Weighted clusters for the spin-1 Heisenberg model on a modulated simple cubic lattice, J = (1, 0.4, 0.5, 0.3)

Spins 1 sit on an infinite simple cubic lattice with a periodic pattern of couplings. Its 3D cell has four sites (A1, A2, B1, B2), and A2(−1,0,0) is A2 shifted by (−1,0,0) cells. Each cell's twelve bonds form four symmetry classes:
class 1, J₁ = 1: A1–A2, A1–A2(−1,0,0) (making chains)
class 2, J₂ = 0.4: A1–B2(0,0,1), A1–B2(−1,0,1), A2–B1(0,−1,0), A2–B1(1,−1,0) (making chains)
class 3, J₃ = 0.5: B1–B2, B1–B2(−1,0,0) (making chains)
class 4, J₄ = 0.3: A1–B1, A1–B1(0,−1,1), A2–B2, A2–B2(0,−1,1) (making chains)
H = Σ J Sᵢ·Sⱼ counts each bond once, with ħ = 1. Bound the ground-state energy per site, e.

Bounds are rounded outwards (lower ones down, upper ones up). Gaps and percentages come from the printed numbers.

Let c₁, c₂, c₃, c₄ be the means of ⟨S·S⟩ over each class. Then e = 0.5 c₁ + 0.4 c₂ + 0.25 c₃ + 0.3 c₄. Adding angular momenta shows c₂ + 2c₃ ≥ −4 on a three-arm star (B1, B2, A2(0,1,0), B2(−1,0,0)), 2c₁ + 2c₄ ≥ −5 on a four-arm star (A1, A2, B1, A2(−1,0,0), B1(0,−1,1)), 2c₁ + 2c₂ ≥ −5 on a four-arm star (A1, A2, A2(−1,0,0), B2(0,0,1), B2(−1,0,1)) and 2c₃ + 2c₄ ≥ −5 on a four-arm star (B1, A1, B2, B2(−1,0,0), A1(0,1,−1)). Multiplying by 0.05, 0.075, 0.175 and 0.075 and summing gives e ≥ −1.8250.

Any state bounds e from above. These repeat a unit along the given cell vectors, perhaps with commuting or disjoint gates on top, so that interval arithmetic can evaluate them on the infinite lattice.
optimized unit | repeated by | e ≤
eight unentangled spins | (1,0,0) (0,1,1) (0,1,−1) | −1.45 + 10⁻⁶
eight spins with 24 commuting gates exp(−iθSᶻSᶻ), one a bond, in local axes | (1,0,0) (0,1,1) (0,1,−1) | −1.6017
two 10-site and two 2-site clusters | (2,1,−1) (1,−1,1) (0,1,1) | −1.5531
two 8-site clusters joined by four 3-site and two 2-site gates | (2,0,0) (0,1,1) (0,1,−1) | −1.5929

For Anderson's cluster bound, spread one cell's total couplings, 2 for c₁, 1.6 for c₂, 1 for c₃ and 1.2 for c₄, over the matching terms in a cluster, to make an operator W. Averaged over its symmetry copies, ⟨W⟩ = 4e in the ground state, so e ≥ λ/4 for its lowest eigenvalue λ. The weights can be tuned, and other terms added with weights that cancel over equivalent places, since neither changes that average. These are four of 28 clusters tried with tuned weights, each the best trade-off of bound and simplicity in its size range, except III, picked as a weaker contrast:
I, B1 with five of its six neighbours and one further site: B1, A2(−1,1,0), A2(0,1,0), A1, A1(0,1,−1), B2(−1,0,0), A1(0,1,0)
II, A1 with its six neighbours and one further site: A1, B2(0,0,1), B2(−1,0,1), B1(0,0,1), A2, A2(−1,0,0), B1, B1(0,−1,1)
III, a square with four of its 16 neighbours: A1, B2(0,0,1), B1(0,0,1), B2(−1,0,1), A1(0,1,0), A1(0,0,1), A2, A2(−1,0,0)
IV, A1 with its six neighbours and three further sites: A1, B2(0,0,1), B2(−1,0,1), B1(0,0,1), A2, A2(−1,0,0), B1, B1(0,−1,1), A1(1,0,0), A1(−1,0,0)

The table has certified lower bounds on e, with the number of free weights in brackets. The gap is from a row's best bound to the best trial state's energy, relative to that energy's magnitude, 1.6017.
cluster | sites | bonds by class | equal weights | tuned weights | added pair terms | added four-site terms | gap | seconds
I | 7 | 2+2+1+2 | −1.8520 | −1.8520 (2) | −1.8520 (6) | −1.8520 (16) | 16% | 0.1
II | 8 | 2+2+2+2 | −1.7451 | none free | none free | none free | 9.0% | 0.1
III | 8 | 2+2+2+2 | −1.8030 | none free | none free | none free | 13% | 0.1
IV | 10 | 4+4+2+2 | −1.8267 | −1.7433 (2) | −1.7431 (6) | not run | 8.8% | 13
On IV, tuned weights close 37% of the gap from −1.8267 and added pair terms 0.089%.

Number the sites of II from 1 to 8. Equal weights put 1 for c₁ on 1–5, 1–6; 0.8 for c₂ on 1–2, 1–3; 0.5 for c₃ on 2–4, 3–4; 0.6 for c₄ on 1–7, 1–8. For total Sᶻ = 2, 3, 4, 5, 6, W's lowest levels are −6.9804, −6.9804, −6.9804, −6.0461, −4.6731, and no other sector goes below the least of them. Interval Cholesky factorization proves W ≥ −6.9804, so e ≥ −1.7451.

The best lower bound is the table's entry for IV with added pair terms, whose certificate isn't printed. So −1.7431 ≤ e ≤ −1.6017, which is 0.1517 to 0.2931 below the unentangled state's −1.45. Quantum Monte Carlo on 1152 sites at temperature 1/20 gives an uncertified −1.6250 ± 0.0004, 84% of the way from the lower bound to the upper.
uncertified mean | optimum of cluster IV | best trial state | difference × coefficient in e
c₁ | −1.2428 | −1.1997 | 0.0216
c₂ | −1.0943 | −1.0360 | 0.0233
c₃ | −1.4252 | −1.1511 | 0.0685
c₄ | −1.0920 | −0.9991 | 0.0279
The last column adds up to 0.1413, which differs from cluster IV's gap of 0.1414 owing to rounding.

Reusing cluster II, without added terms, at other values of J₃ gives these bounds, beside its uncertified means:
J₃ | e ≥ | c₁ | c₂ | c₃ | c₄
−0.1 | −1.4570 | −1.24 | −1.16 | 0.98 | −1.08
0.1 | −1.4699 | −1.24 | −1.15 | −1.28 | −1.08
0.3 | −1.6042 | −1.25 | −1.13 | −1.39 | −1.07
0.7 | −1.8893 | −1.25 | −1.09 | −1.45 | −1.07
0.9 | −2.0352 | −1.25 | −1.08 | −1.47 | −1.07
1.3 | −2.3298 | −1.25 | −1.06 | −1.48 | −1.07
Used as a trial state at another J₃, the original ground state has energy e + (0.5 c₃)(J₃ − 0.5), which can't be below that row's bound. Since e ≤ −1.6017, J₃ = 1.3 gives c₃ ≥ (−2.3298 + 1.6017)/0.4 ≥ −1.821 and J₃ = 0.1 gives c₃ ≤ (−1.4699 + 1.6017)/(−0.2) ≤ −0.659.